Building a superpotential for the Hulthén potential, one function at a time

In the continuum in three dimensions, H = −½∇² + V(r) in atomic units, with V(r) = −0.3/(e^(0.3r) − 1). Bound the lowest level E with ℓ = 1 by factorizing H. Errors are relative to the binding energy.

Bounds are rounded outwards (lower ones down, upper ones up). Errors come from the printed numbers, unless stated otherwise.

For ℓ = 1 and any φ(r), let A = d/dr − 2/r + φ. On reduced radial functions H = ½A†A + L, where L = V + ½(φ′ + 4φ/r − φ²), so E ≥ inf L (Barta), as A†A ≥ 0. If the solution of Au = 0 has a finite norm and energy, it gives the upper bound ⟨L⟩. Maximizing inf L is a convex problem. Of 27 candidate terms, each step adds the one that does best and can be rounded and proved in interval arithmetic, with near ties going to the shorter formula. A few of the others, picked by rank, are compared with it, using unrounded and uncertified optima. The tables give each step's bounds, L at a few radii, and the time to round and prove the lower bound. Errors are measured from the middle of the node count's interval.

1. Alone, 1/(20 + r) leaves an error of 10%. Using e^(−0.05r) instead would make it 2.4 times as large, and using 1/√r instead would make it 17 times as large. With φ = 10.7/(20 + r), L = −0.3/(e^(0.3r) − 1) + 21.4/(r(20 + r)) − 62.595/(20 + r)² ≥ −0.0152, tightest at r ≈ 4.5. Here u = r² (20 + r)^(−10.7).
2. Adding r e^(−0.01r²) removes 79% of the error. That gain would be 92% as large with 1/(5 + r), 80% with r/√(25 + r²) and under 1% with 1/r. With φ = 10.2/(20 + r) + 0.0039r e^(−0.01r²), L = 0.00975e^(−0.01r²) − 0.000039r²e^(−0.01r²) − 0.000007605r²e^(−0.02r²) − 0.3/(e^(0.3r) − 1) + 20.4/(r(20 + r)) − 0.03978r e^(−0.01r²)/(20 + r) − 57.12/(20 + r)² ≥ −0.01408, tightest at r ≈ 2.9 and 9.0. Here u = r² (20 + r)^(−10.2) exp(0.195e^(−0.01r²)).
3. Adding e^(−0.5r) removes 62% of the error. That gain would be 84% as large with r/(25 + r²), 58% with r e^(−0.2r) and under 1% with 1/r. With φ = 10.37/(20 + r) + 0.00246r e^(−0.01r²) − 0.0185e^(−0.5r), φ′ = −10.37/(20 + r)² + 0.0000492(50 − r²)e^(−0.01r²) + 0.00925e^(−0.5r) and L ≥ −0.0139, tightest at r ≈ 3.5 and 8.4.
4. Adding r e^(−0.5r) removes 70% of the error. That gain would be 75% as large with r/(4 + r²). With φ = 10.65/(20 + r) + 0.00053r e^(−0.01r²) − 0.0323e^(−0.5r) − 0.006r e^(−0.5r), φ′ = −10.65/(20 + r)² + 0.0000106(50 − r²)e^(−0.01r²) + 0.01615e^(−0.5r) + 0.003(r − 2)e^(−0.5r) and L ≥ −0.013823, tightest at r ≈ 3.9 and 11.

A validated node count gives −0.01379004 < E < −0.01379003.
step | lower | error | upper | error | L(1) | L(3.3) | L(5.9) | L(9.8) | L(20) | time
1 | −0.0152 | 10% | −0.013763 | 0.20% | 0.0196 | −0.0144 | −0.0149 | −0.0140 | −0.0131 | 30 ms
2 | −0.01408 | 2.1% | −0.0137834 | 0.048% | −0.00785 | −0.01404 | −0.01385 | −0.01403 | −0.01142 | 80 ms
3 | −0.0139 | 0.80% | −0.0137860 | 0.029% | −0.01282 | −0.01390 | −0.01386 | −0.01386 | −0.01197 | 0.1 s
4 | −0.013823 | 0.24% | −0.0137890 | 0.0075% | −0.013783 | −0.013818 | −0.013800 | −0.013815 | −0.012957 | 0.2 s

Refitting without one term multiplies the final unrounded error by 120 (1/(20 + r)), 1.4 (r e^(−0.01r²)), 7.3 (e^(−0.5r)) and 3.5 (r e^(−0.5r)). At step 2 the dual optimum (uncertified), the lowest-energy distribution that these terms can't rule out, puts probabilities 0.448 and 0.552 at r ≈ 3.16 and 8.92. Its ⟨r⟩ ≈ 6.34 and ⟨V⟩ ≈ −0.0973 compare with the true 6.53 and −0.0966.